Weighted cluster bounds for the spinless t–V model on a chain with triangles, hexagons and four sites per cell at n = 3/8

Spinless fermions move on an infinite one-dimensional lattice with sites A, B, C and D in each cell. Each cell's bonds, with the far end's cell offset in brackets, are of four types:
  α: A–B, B–A(1)
  β: A–D
  γ: C–D, D–C(1)
  δ: B–B(1)
Coordination numbers are 3 for A and D, 4 for B, and 2 for C.

  H = Σ_bonds [−t T_ij + V n_i n_j],

with T_ij = c†_i c_j + h.c. and n_i = c†_i c_i. Here t = 1 and V = 2. There are n = 3/8 fermions per site, or 3/2 per cell, and e is the ground-state energy per site. How well do clusters of 2 to 14 sites bound e from below?

Bounds are rounded outwards (lower ones down, upper ones up), and levels are rounded down unless marked “about”. Unless stated otherwise, gaps and percentages come from the printed numbers.

Single bonds. Sharing each site's terms equally among its bonds writes H − μ Σ n_i, with μ = −2.5, as a sum of two-site operators h.
  α, 2 per cell (1 = A, 2 = B): h = −T_12 + 2 n_1 n_2 + (5/6) n_1 + 0.625 n_2. With N = 0 to 2 fermions the lowest levels are 0, 35/48 − (1/48)√2329 ≥ −0.2763 and 83/24.
  β, 1 per cell (1 = A, 2 = D): h = −T_12 + 2 n_1 n_2 + (5/6)(n_1 + n_2). The levels are 0, −1/6 and 11/3.
  γ, 2 per cell (1 = C, 2 = D): h = −T_12 + 2 n_1 n_2 + 1.25 n_1 + (5/6) n_2. The levels are 0, 25/24 − (1/24)√601 ≥ 0.0201 and 49/12.
  δ, 1 per cell (1 = B, 2 = B): h = −T_12 + 2 n_1 n_2 + 0.625(n_1 + n_2). The levels are 0, −0.375 and 3.25.
A cell has ⟨Σ n_i⟩ = 1.5, so e ≥ [2 × (−0.2763) − 0.1667 + 2 × (0) − 0.375 − 2.5 × 1.5]/4 ≥ −1.2111.

Upper bounds come from trial states. Uncorrelated sites, filled at random, have energy 27/64. A Hartree–Fock state with about equal densities on equivalent sites gives e ≤ −0.4991. Matrix-product states of bond dimension 16, 40 and 100 give e ≤ −0.5322, −0.5344 and −0.5347. A gap is the distance from a lower bound to −0.5347, relative to the energy 27/64 + 0.5347 ≈ 0.9566 gained over the uncorrelated sites.

Anderson's clusters. Averaging a ground state over the lattice's symmetries keeps its energy and gives equivalent terms equal means. So if a cluster operator h has the same total coefficient, for each type of term, as one cell of H − μ Σ n_i, then 4e − 1.5μ = ⟨h⟩, which is at least the lowest level λ of h over all sectors of particle number. Each bound has its own best μ, and a cluster's means refer to a mixture of the lowest states of h with the right density. Several clusters (I, II, …) may share h, and then their λ add. In equal sharing, each of them counts once for every symmetric copy that it has per cell. The table gives the lower bound on e when each total is shared equally, and when the shares are optimized. Sites are named by position, so B1 is site B of cell 1.
row | sites | shape | bonds | largest sector | equal weights | optimized | gap | seconds
(a) | B0 A1 B1; A0 C0 D0 | triangle; path | 2α 1δ; 1β 1γ | 3 | −1.0340 | −1.0232 | 51% | <0.1
(b) | B0 A1 B1 D1; A0 B0 D0 C1 | triangle, one dangling site; path | 2α 1β 1δ; 1α 1β 1γ | 6 | −0.9994 | −0.9464 | 43% | <0.1
(c) | B0 A1 B1 D1; A0 C0 D0 C1 | triangle, one dangling site; star | 2α 1β 1δ; 1β 2γ | 6 | −0.8257 | −0.7901 | 27% | <0.1
(d) | B0 A1 B1 C1 D1 | triangle, two dangling sites | 2α 1β 1γ 1δ | 10 | −0.9251 | −0.9251 | 41% | <0.1
(e) | B0 A1 B1 C1 D1 C2 | triangle, three dangling sites | 2α 1β 2γ 1δ | 20 | −0.7831 | −0.7831 | 26% | <0.1
(f) | A0 B0 D0 A1 B1 C1 D1 | triangle, 6-ring | 3α 2β 2γ 1δ | 35 | −0.7444 | −0.7141 | 19% | <0.1
(g) | B0 D0 A1 B1 C1 D1 C2 | triangle, four dangling sites | 2α 1β 3γ 1δ | 35 | −0.7912 | −0.7613 | 24% | <0.1
(h) | B0 A1 B1 D1 A2 B2 C2 D2 | two triangles, 6-ring | 4α 2β 2γ 2δ | 70 | −0.7191 | −0.6473 | 12% | <0.1
(i) | B0 A1 B1 C1 D1 A2 B2 C2 D2 | two triangles, 6-ring, one dangling site | 4α 2β 3γ 2δ | 126 | −0.6704 | −0.6037 | 7.2% | 0.2
(j) | B0 A1 B1 D1 A2 B2 C2 D2 A3 B3 | three triangles, 6-ring | 6α 2β 2γ 3δ | 252 | −0.6958 | −0.6402 | 11% | 0.4
(k) | B0 A1 B1 C1 D1 A2 B2 C2 D2 C3 | two triangles, 6-ring, two dangling sites | 4α 2β 4γ 2δ | 252 | −0.6546 | −0.5853 | 5.3% | 0.2
(l) | B0 A1 B1 D1 A2 B2 C2 D2 A3 B3 C3 D3 | three triangles, two 6-rings | 6α 3β 4γ 3δ | 924 | −0.6412 | −0.5745 | 4.2% | 0.6
(m) | B0 A1 B1 D1 A2 B2 C2 D2 A3 B3 C3 D3 A4 B4 | four triangles, two 6-rings | 8α 3β 4γ 4δ | 3432 | −0.6454 | −0.5672 | 3.4% | 11
(n) | B0 A1 B1 C1 D1 A2 B2 C2 D2 A3 B3 C3 D3 C4 | three triangles, two 6-rings, two dangling sites | 6α 3β 6γ 3δ | 3432 | −0.6284 | −0.5662 | 3.3% | 4
With equal weights (d), (g), (j) and (m) each lose to some smaller cluster. Optimized, (i) with 9 sites beats every equal-weight row. At equal size, optimized (k) beats (j) and (n) beats (m) despite having fewer bonds.

Number the sites as listed, from 1. Row (a) has bonds α 12 23, δ 13 in I and β 13, γ 23 in II. Its optimized weights, at μ = 0.49, round to
  h on I = −2(T_12 + T_23)/2 − T_13 + 4(n_1 n_2 + n_2 n_3)/2 + 2 n_1 n_3 + 0.44 n_2 − 0.49(n_1 + n_3)/2.
  h on II = −T_13 − 2 T_23 + 2 n_1 n_3 + 4 n_2 n_3 − 0.93 n_1 − 0.49 n_2 − 0.49 n_3.
With 0, 1, 2, … fermions the lowest levels are about 0.00, −2.049, 0.71, 5.95 on I; 0.00, −2.779, −2.782, 4.09 on II. The proved minima give e ≥ [−2.0487 − 2.7821 + 0.49 × 1.5]/4 ≥ −1.0240. A separate certificate, not shown, has less rounded coefficients, and its own minima over all particle numbers give −1.0232.

Row (b) has bonds α 12 23, β 24, δ 13 in I and α 12, β 13, γ 34 in II. Its optimized weights, at μ = −1.28, round to
  h on I = −0.84(T_12 + T_23)/2 − 0.57 T_24 − T_13 + 4.37(n_1 n_2 + n_2 n_3)/2 + 0.23 n_2 n_4 + 2 n_1 n_3 + 0.29 n_2 + 0.6(n_1 + n_3)/2 − 0.01 n_4.
  h on II = −1.16 T_12 − 0.43 T_13 − 2 T_34 − 0.37 n_1 n_2 + 1.77 n_1 n_3 + 4 n_3 n_4 + 0.99 n_1 + 0.68 n_2 + 1.28 n_4 + 1.29 n_3.
The levels are about 0.00, −1.045, −1.051, 1.99, 7.48 on I; 0.00, −0.819, −0.816, 1.26, 9.64 on II. The proved minima give e ≥ [−1.0510 − 0.8189 − 1.28 × 1.5]/4 ≥ −0.9475. A separate certificate with less rounded coefficients gives −0.9464.

Row (c) has bonds α 12 23, β 24, δ 13 in I and β 13, γ 23 34 in II. Its optimized weights, at μ = 1.33, round to
  h on I = −2(T_12 + T_23)/2 − 0.46 T_24 − T_13 + 4(n_1 n_2 + n_2 n_3)/2 + 1.74 n_2 n_4 + 2 n_1 n_3 − 1.18 n_2 − 1.33(n_1 + n_3)/2 − 0.46 n_4.
  h on II = −0.54 T_13 − 2(T_23 + T_34)/2 + 0.26 n_1 n_3 + 4(n_2 n_3 + n_3 n_4)/2 − 0.15 n_1 − 1.33(n_2 + n_4)/2 − 0.87 n_3.
The levels are about 0.00, −2.894, −2.896, −0.52, 4.77 on I; 0.00, −2.261, −2.258, −2.258, 1.91 on II. The proved minima give e ≥ [−2.8958 − 2.2612 + 1.33 × 1.5]/4 = −0.7905. A separate certificate with less rounded coefficients gives −0.7901.

Row (i) has bonds α 12 23 36 67, β 25 69, γ 45 58 89, δ 13 37. In its certificate, at μ = 0.95, h is the sum over rows of the coefficient times the average of the operators.
operators | equal share | mean at equal shares (uncertified) | optimized coefficient, rounded
T_ij on α bonds, total −2:
  T_12 | 1/4 | 0.68 | −0.05
  T_23 | 1/4 | 0.42 | −1.01
  T_36 | 1/4 | 0.35 | −0.9
  T_67 | 1/4 | 0.61 | −0.04
T_ij on β bonds, total −1:
  T_25 | 1/2 | 0.28 | −0.86
  T_69 | 1/2 | 0.46 | −0.14
T_ij on γ bonds, total −2:
  T_45 | 1/3 | 0.72 | −0.59
  T_58 | 1/3 | 0.41 | −1.24
  T_89 | 1/3 | 0.71 | −0.17
T_ij on δ bonds, total −1:
  T_13 | 1/2 | 0.50 | −0.46
  T_37 | 1/2 | 0.45 | −0.54
n_i n_j on α bonds, total 4:
  n_1 n_2 | 1/4 | 0.01 | 0.94
  n_2 n_3 | 1/4 | 0.04 | 1.51
  n_3 n_6 | 1/4 | 0.05 | 1.15
  n_6 n_7 | 1/4 | 0.01 | 0.4
n_i n_j on β bonds, total 2:
  n_2 n_5 | 1/2 | 0.07 | 1.48
  n_6 n_9 | 1/2 | 0.06 | 0.52
n_i n_j on γ bonds, total 4:
  n_4 n_5 | 1/3 | 0.02 | 1.85
  n_5 n_8 | 1/3 | 0.05 | 0.88
  n_8 n_9 | 1/3 | 0.02 | 1.27
n_i n_j on δ bonds, total 2:
  n_1 n_3 | 1/2 | 0.03 | 1.06
  n_3 n_7 | 1/2 | 0.03 | 0.94
n_i on A, total −0.95:
  n_2 | 1/2 | 0.33 | −0.64
  n_6 | 1/2 | 0.33 | −0.31
n_i on B, total −0.95:
  n_1 | 1/3 | 0.39 | −0.5
  n_3 | 1/3 | 0.28 | −0.03
  n_7 | 1/3 | 0.35 | −0.42
n_i on C, total −0.95:
  n_4 | 1/2 | 0.48 | −0.67
  n_8 | 1/2 | 0.39 | −0.28
n_i on D, total −0.95:
  n_5 | 1/2 | 0.35 | −0.68
  n_9 | 1/2 | 0.45 | −0.27
The levels are about 0.00, −2.34, −3.76, −3.840, −3.838, −3.56, −2.99, −1.58, 2.67, 8.20. The proved minimum gives e ≥ [−3.8404 + 0.95 × 1.5]/4 ≥ −0.6039. A separate certificate with less rounded coefficients gives −0.6037. Equal weights let ⟨T_12⟩ exceed ⟨T_36⟩ by 0.33, and the optimum brings both to about 0.48.

Reweighting (i) gains 0.0667, or 49% of its gap at equal weights. By the unrounded bounds of separate runs, reweighting only T_ij gives 73% of that gain, only n_i n_j gives 20% and only n_i gives 8%. Reweighting all but T_ij gives 54%, all but n_i n_j gives 96% and all but n_i gives 94%.

The gap 0.0690 of (i) splits among the terms of H by the difference of their uncertified means:
term | coefficient per site | mean in the bound | in the best trial state | part of the gap
T_ij on α bonds | −0.5 | 0.4845 | 0.4372 | 0.0237
T_ij on β bonds | −0.25 | 0.3787 | 0.4922 | −0.0284
T_ij on γ bonds | −0.5 | 0.6000 | 0.5217 | 0.0392
T_ij on δ bonds | −0.25 | 0.4303 | 0.3824 | 0.0120
n_i n_j on α bonds | 1 | 0.0295 | 0.0492 | 0.0197
n_i n_j on β bonds | 0.5 | 0.0622 | 0.0706 | 0.0042
n_i n_j on γ bonds | 1 | 0.0515 | 0.0560 | 0.0045
n_i n_j on δ bonds | 0.5 | 0.0575 | 0.0459 | −0.0058
These approximate parts add up to 0.0691.

Result: −0.5662 ≤ e ≤ −0.5347, a gap of 3.3%. The lower bound comes from row (n), by a separate certificate that is not shown. The best mean-field energy found, −0.4991, is too high by 0.0356 to 0.0671.